The mixture A₃B in a one-dimensional trap, with Gaussian forces

Three bosons A of mass 3 and one particle B of mass 2 move in ℝ, each with p²/2m + ½mx² (ħ = ω = 1). A pair at distance r has V = 0 for AA and V = −exp(−r²/4) for AB. E is the ground-state energy.

Bounds, including those on the pairs' levels, are rounded outwards (lower ones down, upper ones up). The gap and percentages come from the printed numbers.

The total mass is 9 + 2 = 11. Post's identity makes H − 1/2 a sum of pair terms ½wp² + ½kr² + V, with k = mm′/11 and w = (m + m′)²/(11mm′). Bazley's projection certifies their levels.
pair | number | k | w | √(wk) | first order | level ≥
AA | 3 | 9/11 | 4/11 | 0.54545 | 0.2727 + 0 | 0.2727
AB | 3 | 6/11 | 25/66 | 0.4545 | 0.2273 − 0.9097 | −0.6934
So E ≥ 0.5 + 3 × 0.2727 − 3 × 0.6934 = −0.7621.

The internal kinetic energy of A₃ can be reshared, since any normalized mix of pᵢ − P/N, pⱼ − P′/N′ and two species' relative momentum is conjugate to r, with P and P′ their total momenta. A share s from N bosons of total mass M gives like pairs w = 4s/M, and n unlike pairs √w = Σ√(s(N − 1)²/Mn) + √((M + M′)²/11MM′n). A gives 0.72 (was 9/11) to AA and 0.28 (was 2/11) to AB (0.23 s to optimize).
pair | w, rounded down | √(wk) | first order | level ≥
AA | 0.72 × 4/9 ≥ 0.32000 | 0.51168 | 0.2558 + 0 | 0.2558
AB | [√(0.28 × 4/27) + √(11/54)]² ≥ 0.42903 | 0.4838 | 0.2419 − 0.9047 | −0.6742
Now E ≥ 0.5 + 3 × 0.2558 − 3 × 0.6742 = −0.7552.

From above take exp(−½Σar²), with a = 0.83 for AA and 0.72 for AB. A pair has ⟨r²⟩ = (1/2)R and ⟨exp(−r²/4)⟩ = (1 + R/4)^(−1/2), where R is its resistance in a network of conductances a. Modes within A have stiffness 3 × 0.83 + 1 × 0.72 = 3.21. Energies are rounded up.
pair | R | (1/4)a(1/m + 1/m′) | (1/4)kR | ⟨V⟩ | all such pairs
AA | 2/3.21 ≈ 0.62305 | 0.13834 | 0.12745 | 0 | 0.79737
AB | (2/3)/3.21 + 1/2.160 ≈ 0.67065 | 0.15000 | 0.09146 | −0.92542 | −2.05188
With the centre of mass, E ≤ −0.7545.

So −0.7552 ≤ E ≤ −0.7545. The gap 0.0007 is 0.025% of the trial state's Σ|⟨V⟩| = 2.78, and resharing closed 91% of Post's. Gaussians of the unrounded widths overshoot the reshared levels by totals of 0.0002 for AA and 0.0005 for AB, leaving under 0.0001 for the trial state's extra kinetic energy and rounding.

Changing only AB gives:
V for AB | A's share to AB | Post | reshared | upper
exp(−r²/4) | 0.078 | 4.672 | 4.683 | 4.686
−0.5 exp(−r²/4) | 0.23 | 0.626 | 0.627 | 0.629
−2 exp(−r²/4) | 0.36 | −3.568 | −3.545 | −3.544